Ground-state energy of soft matter on a line with the flat-topped repulsion exp(−(r/2.3)³)

Identical classical particles lie on a line at mean density 1, with the pair energy v(r) = exp(−(r/2.3)³). They may coincide. Bound e₀, the infimum of the energy per particle e over all periodic configurations, with any cell and any number of particles in it.

Bounds are rounded outwards (lower ones down, upper ones up). Unless stated otherwise, gaps come from the printed bounds, and shares of the gap are rounded so that they add up.

Poisson summation gives, for any smooth and rapidly falling radial h,
e = [ĥ(0) − h(0)]/2 + ½ Σ n (v − h)(r) + ½ Σ m ĥ(k),
where n is the mean number of partners at distance r, m ≥ 0 is the Bragg intensity at |k| > 0 (1 for each reciprocal vector of a lattice), and transforms use exp(−2πik·x). The first term is Cohn and Kumar's bound if h ≤ v and ĥ ≥ 0. Numerically v̂(0) = 4.1077, and v̂ dips to −0.23 at k = 0.32, so h = v isn't allowed. The evenly spaced crystal has its first Bragg shell at 1.000, and putting that at the dip would take (1.000/0.32) = 3.1 particles per site.

The best trial crystal from a wider scan, and four of its rivals, with each pair on a site costing v(0) = 1. Both v and e use the unrounded r, and e covers all shells, with the tail bounded.
crystal | per site | first three r (n) on other sites | v(r) | e, at most
evenly spaced | 3 | 3 (6), 6 (6), 9 (6) | 0.109, 1.9×10⁻⁸, <10⁻¹² | 1.32612
evenly spaced | 4 | 4 (8), 8 (8), 12 (8) | 0.00519, <10⁻¹², <10⁻¹² | 1.521
evenly spaced | 2 | 2 (4), 4 (4), 6 (4) | 0.518, 0.00519, 1.9×10⁻⁸ | 1.547
evenly spaced | 1 | 1 (2), 2 (2), 3 (2) | 0.921, 0.518, 0.109 | 1.554
evenly spaced | 5 | 5 (10), 10 (10), 15 (10) | 3.45×10⁻⁵, <10⁻¹², <10⁻¹² | 2.001

A certificate of degree 3. With x = 0.12πr² and y = πk²/0.12, the transform takes x, x², x³ times e⁻ˣ to 0.5 − y, 0.75 − 3y + y², 1.875 − 11.25y + 7.5y² − y³ times 0.12^(−1/2) e⁻ʸ. So
h = (0.9999 + 0.2423x + 0.3469x² − 0.06774x³) e⁻ˣ has
ĥ = 0.12^(−1/2) (1.2542125 − 0.520925y − 0.16115y² + 0.06774y³) e⁻ʸ.
Interval arithmetic proves h ≤ v and ĥ ≥ 0. It's nearly tight at r = 0 (v = 1.000, h = 0.9999), r = 3.23 (v = 0.06268, h = 0.06262) and k = 0.31 (ĥ = 0.00055). With ĥ(0) = 3.6206 it gives e₀ ≥ 1.310.

Higher degrees, verified in the same way, with the best of five widths. Gaps are relative to the correlation energy, 0.7278, by which the upper bound undercuts the 2.0539 of uncorrelated particles. The shells (uncertified) are the first with a weight over 0.001 in the relaxed optimum, the cheapest n, m ≥ 0 that obey Poisson's formula to that degree. No configuration need have them.
degree | x/πr² | r (n) | k (m) | lower bound | gap | seconds (for that width)
3 | 0.12 | 0 (2.21), 3.23 (6.65) | 0.314 (2.04) | 1.3108 | 2.1% | 0.02
7 | 0.12 | 0 (2.17), 3.17 (6.34), 6.348 (6.46) | 0.315 (2), 0.631 (2) | 1.31620 | 1.4% | 0.04
15 | 0.25 | 0 (2.17), 3.17 (6.34), 6.343 (6.34) | 0.315 (2), 0.631 (2) | 1.31621 | 1.4% | 0.07
Degrees 27 and 41 gave no better verified bound. So 1.31621 ≤ e₀ ≤ 1.32612.

The gap, from unrounded values, shell by shell in the best trial state:
shell | n or m | share of gap
r = 0 | 2 | under 0.1%
r = 3 | 6 | 40.6%
r = 6 | 6 | under 0.1%
k = 0.333 | 2 | 56.5%
k = 0.667 | 2 | 2.9%
k = 1 | 2 | under 0.1%
Farther shells supply under 0.1%.

The last h also proves e₀ ≥ 1.81621ρ − 0.5 at every density ρ. If no two particles are closer than r₀, h ≤ v is only needed beyond it, and degree 41 gives e ≥ 1.31710 for r₀ = 0.05, e ≥ 1.31970 for r₀ = 0.1 and e ≥ 1.3408 for r₀ = 0.2. So no configuration that keeps all particles 0.2 apart can reach e₀.

The relaxed optimum ignores that particles are indivisible. Its shells, unrounded, give the count X in a random interval of length 3.2 the variance 0.093, but an integer with that mean has at least 0.16. Averaging (X − 3)(X − 4) ≥ 0 gives Yamada's condition Σ n γ(r) ≥ 7.2, where γ is the overlap of two such windows, which ends at r = 3.2. So h + λγ ≤ v adds 3.6λ to the bound. With λ ≈ 0.010 and a new h of degree 15, 1.31637 ≤ e₀ ≤ 1.32612, which closes 1.6% of the gap. The first shells move to r (n) = 0 (2.15), 3.148 (6.3), 3.257 (0.0010), 6.297 (6.32).